Stretching zero-point energy of the trifluorosilyl radical

Consider the 3 bonds of the trifluorosilyl radical (SMILES F[Si](F)F), leaving out all other motion: 1, 2 and 3 are Si–F (1.588 Å, a = 1.97 Å⁻¹). With Δrᵢ a bond's extension and aᵢ its Morse parameter, let xᵢ = aᵢΔrᵢ ∈ ℝ, pᵢ = −i∂/∂xᵢ and yᵢ = 1 − exp(−xᵢ). Wilson's kinetic matrix and B3LYP/def2-TZVPP force constants, rounded and without couplings under 0.4%, give symmetric matrices g and f. In cm⁻¹, H = p·gp + y·fy, with

p·gp = 5.78(p₁² + p₂² + p₃²) − 1.4(p₁p₂ + p₁p₃ + p₂p₃),
y·fy = 35400(y₁² + y₂² + y₃²) + 2500(y₁y₂ + y₁y₃ + y₂y₃).

Bound its lowest eigenvalue E. All claims are about this model, not about experiment.

Bounds, including any figure marked "at least" or "at most", are rounded outwards (lower ones down, upper ones up); within lower bounds, ε and d·η/2 are rounded up, and the bonds' energies down, while the full N is shrunk slightly. The percentages below come from the printed numbers.

Uncoupled, each bond would be a Morse oscillator with energy √(gᵢᵢfᵢᵢ) − gᵢᵢ/4, in all 3·450.896 = 1352.688. Since |2gᵢⱼpᵢpⱼ| ≤ ε(gᵢᵢpᵢ² + gⱼⱼpⱼ²) for ε = |gᵢⱼ|/√(gᵢᵢgⱼⱼ), and likewise for f, paying for the cross terms leaves the shares (0.756, 0.756, 0.756) of the gᵢᵢ and (0.928, 0.928, 0.928) of the fᵢᵢ. So E ≥ 3·377.78 = 1133.34, and with one quantum in bond 1 the next level is at least 1882.36.

Completing a square with any vector field F(x) gives p·gp ≥ div F − F·g⁻¹F. Take F = N(y − η) for a matrix N with diagonal d, so that div F = Σdᵢ(1 − yᵢ), and put η = f⁻¹d/2. What remains is a quadratic form, and

E ≥ tr N − d·η/2 whenever f − Nᵀg⁻¹N ⪰ 0.

For N = diag(407.4, 407.4, 407.4) that matrix has the pivots 5690, 4270, 18.6, and E ≥ 1222.2 − 3.29. The choice N = √(gf) makes the matrix vanish. Its trace is half the sum of the harmonic frequencies 814.9, 940.8, 940.8, which before their rounding is at least 1348.267. It has d = (449.42, 449.42, 449.42) and η = (0.00593, 0.00593, 0.00593), whose unrounded values give d·η/2 ≤ 3.997. A rounded version that passes the test exactly is N = [449.41, −20.99, −20.99; −20.99, 449.41, −20.99; −20.99, −20.99, 449.41], which gives 1344.233.

From above, take the product of exp(−bᵢ(1 − mᵢ)xᵢ + bᵢyᵢ), with b = (78.26, 78.26, 78.26) and means ⟨y⟩ = m = (0.00597, 0.00597, 0.00597). Its energy is 674.46 (kinetic) + 674.46 (variances) + 4.05 (m·fm). Ritz's method multiplies it by polynomials in y. Each distance below is to the best opposite bound, 1344.28974 or 1344.29030, relative to the anharmonic correction 3.997.

method | bound | distance | time
N diagonal | ≥ 1218.91 | 3140% | 20 ms
N full (9 entries) | ≥ 1344.270 | 0.51% | 3 ms
degree 0 (1 function) | ≤ 1353.0 | 218% | 20 ms
degree 2 (10 functions) | ≤ 1344.43 | 3.5% | 20 ms
degree 4 (35 functions) | ≤ 1344.2930 | 0.082% | 20 ms
degree 6 (84 functions) | ≤ 1344.29030 | 0.014% | 30 ms

Temple's inequality, with the variance 0.2972 at degree 6 and the next level's bound 1882.36, gives E ≥ 1344.28974. That beats the full N. So 1344.28974 ≤ E ≤ 1344.29030 for the trifluorosilyl radical, and the uncoupled value is too high by at least 8.3.

Relative to the diagonal, bonds 1 and 2 are coupled by −0.121 in g and 0.035 in f, and their y's have correlation −0.079 in the Ritz state. Ignoring it in every pair costs at most 130 from below (N diagonal) and at most 8.8 from above (a product).

Gaps and ratios use the printed bounds unless stated. Intermediate decimals and uncertified values are each rounded from full precision. The final lower bound is from Temple's inequality. The rounded N that is printed proves less.